Lower bounds from smaller clusters, for charges (+2, +2, −1, −3) of masses (5, 1.5, 1, 1) in a plane

Four point charges move in a continuous plane, with H = Σ pᵢ²/2mᵢ + Σᵢ<ⱼ qᵢqⱼ/rᵢⱼ and ħ = 1. Particles 1 to 4 have charges +2, +2, −1, −3 and masses 5, 1.5, 1, 1. E is the bottom of the spectrum, at zero total momentum. Labels such as 13 name groups of particles. Bound E by splitting H.

Bounds are rounded outwards (lower ones down, upper ones up), with each ν in the sums over pairs rounded down. Gaps, and percentages of them, come from the printed numbers.

If H is split into pieces, E is at least the sum of their ground energies. An attraction −g/r with kinetic energy νk²/2, where the momentum k is conjugate to the separation, has the ground energy −2g²/ν. An isolated pair has ν = 1/mᵢ + 1/mⱼ:
attracting pairs | g | ν | energy alone
13 | 2 | 1.2 | −20/3
14 | 6 | 1.2 | −60
23 | 2 | 5/3 | −4.8
24 | 6 | 5/3 | −43.2

Drop the repulsions (12, 34) and divide each particle's kinetic energy equally among its attractions. Rounded down, the pairs get ν₁₃ = ν₁₄ = 0.6; ν₂₃ = ν₂₄ = 5/6, so E ≥ −2[4/0.6 + 36/0.6 + 4/(5/6) + 36/(5/6)] ≥ −229.34. Better, particle 1 gives all to 14; 2 gives all to 24; 3 gives 0.5 to 13 and 0.5 to 23; 4 gives 0.73 to 14 and 0.27 to 24. Then ν₁₃ = ν₂₃ = 0.5; ν₁₄ = 0.93; ν₂₄ = 0.9366, and E ≥ −2[2 × 4/0.5 + 36/0.93 + 36/0.9366] ≥ −186.30.

At zero total momentum p₁ can be eliminated, and any combination Σcₙpₙ with cⱼ − cᵢ = 1 (and c₁ = 0) is conjugate to the separation of i and j. A semidefinite program picks
k₁₃ = 0.125p₂ + p₃ + 0.062p₄, ν₁₃ = 0.684
k₁₄ = 0.46p₂ + 0.24p₃ + p₄, ν₁₄ = 1.046
k₂₃ = −0.239p₂ + 0.761p₃ − 0.05p₄, ν₂₃ = 0.734
k₂₄ = −0.667p₂ − 0.149p₃ + 0.333p₄, ν₂₄ = 1.331
To three decimals, Σνk² is 0.866p₂² + 1.199p₃² + 1.198p₄² + 0.4p₂·p₃ + 0.399p₂·p₄ + 0.399p₃·p₄, and twice the kinetic energy is 0.867p₂² + 1.2p₃² + 1.2p₄² + 0.4p₂·p₃ + 0.4p₂·p₄ + 0.4p₃·p₄. Unrounded, the latter minus the former is positive semidefinite. So E ≥ −2[4/0.684 + 36/1.046 + 4/0.734 + 36/1.331] ≥ −145.53.

A triple can also keep part of a repulsion. Each takes a positive part of the kinetic form, which fixes its three ν (rounded here, with their shares of the isolated values; the rest of each is spent in triples that lack that pair). Its energy is at least inf (hφ)/φ for its Hamiltonian h and any φ > 0 (Barta). Here log φ is a polynomial of 255 terms in compactified distances, and Bernstein expansions verify the infimum. With optimized shares:
134: potential −2/r₁₃ − 0.96/r₁₄ + 1.71/r₃₄, with ν₁₃ = 0.7250 (60%), ν₁₄ = 0.1827 (15%), ν₃₄ = 0.4636 (23%). Its pair 13 alone would have −11.03, and the triple is above −11.192.
234: potential −2/r₂₃ − 0.78/r₂₄ + 1.29/r₃₄, with ν₂₃ = 1.0769 (65%), ν₂₄ = 0.2457 (15%), ν₃₄ = 0.3877 (19%). Its pair 23 alone would have −7.429, and the triple is above −7.573.
124: potential −5.04/r₁₄ − 5.22/r₂₄ + 4/r₁₂, with ν₁₄ = 1.016 (85%), ν₂₄ = 1.404 (84%), ν₁₂ = 0.533 (62%). Its pair 14 alone would have −50.00, and the triple is above −60.367.
No attraction goes to 123. So E ≥ −11.192 − 7.573 − 60.367 ≥ −79.14.

From above, 200 correlated Gaussians give E ≤ −75.69, in ball arithmetic. Relative to that energy:
pieces | E ≥ | gap | seconds
pairs, equal shares | −229.34 | 203% | –
pairs, tuned shares | −186.30 | 146% | –
pairs, mixed momenta | −145.53 | 92% | 0.04
triples | −79.14 | 4.6% | 160
Thus −79.14 ≤ E ≤ −75.69, from the row for triples. Triples close 95% of the gap that pairs leave.

The rest is uncertified. The triples' own trial energies add up to −78.21, so up to about 27% of their gap comes from bounding them, and the rest from the splitting. With the repulsions dropped, the best triples would give about −140. In the Gaussian state the repulsion is 29.2 (12) and 9.96 (34), or 56% of the pairs' gap of 69.84. Each triple's mean in that state exceeds its bound. The last column is the loss, relative to |E|, of the best splitting without that triple and its copies.
triple | mean | excess, over all copies | loss without it
134 | −10.018 | 1.174 | 5.6%
234 | −6.309 | 1.264 | 4.8%
124 | −59.371 | 0.996 | 57%

The relaxations' optimal ⟨1/r⟩, beside the Gaussian state's:
pairs | coupling | pairs' optimum | triples' optimum | Gaussians
12 | +4 | dropped | 6.8 | 7.29
13 | −2 | 11.7 | 5.3 | 3.72
14 | −6 | 22.9 | 18 | 18.5
23 | −2 | 10.9 | 5.4 | 3.84
24 | −6 | 18.0 | 11 | 10.8
34 | +3 | dropped | 3.5 | 3.32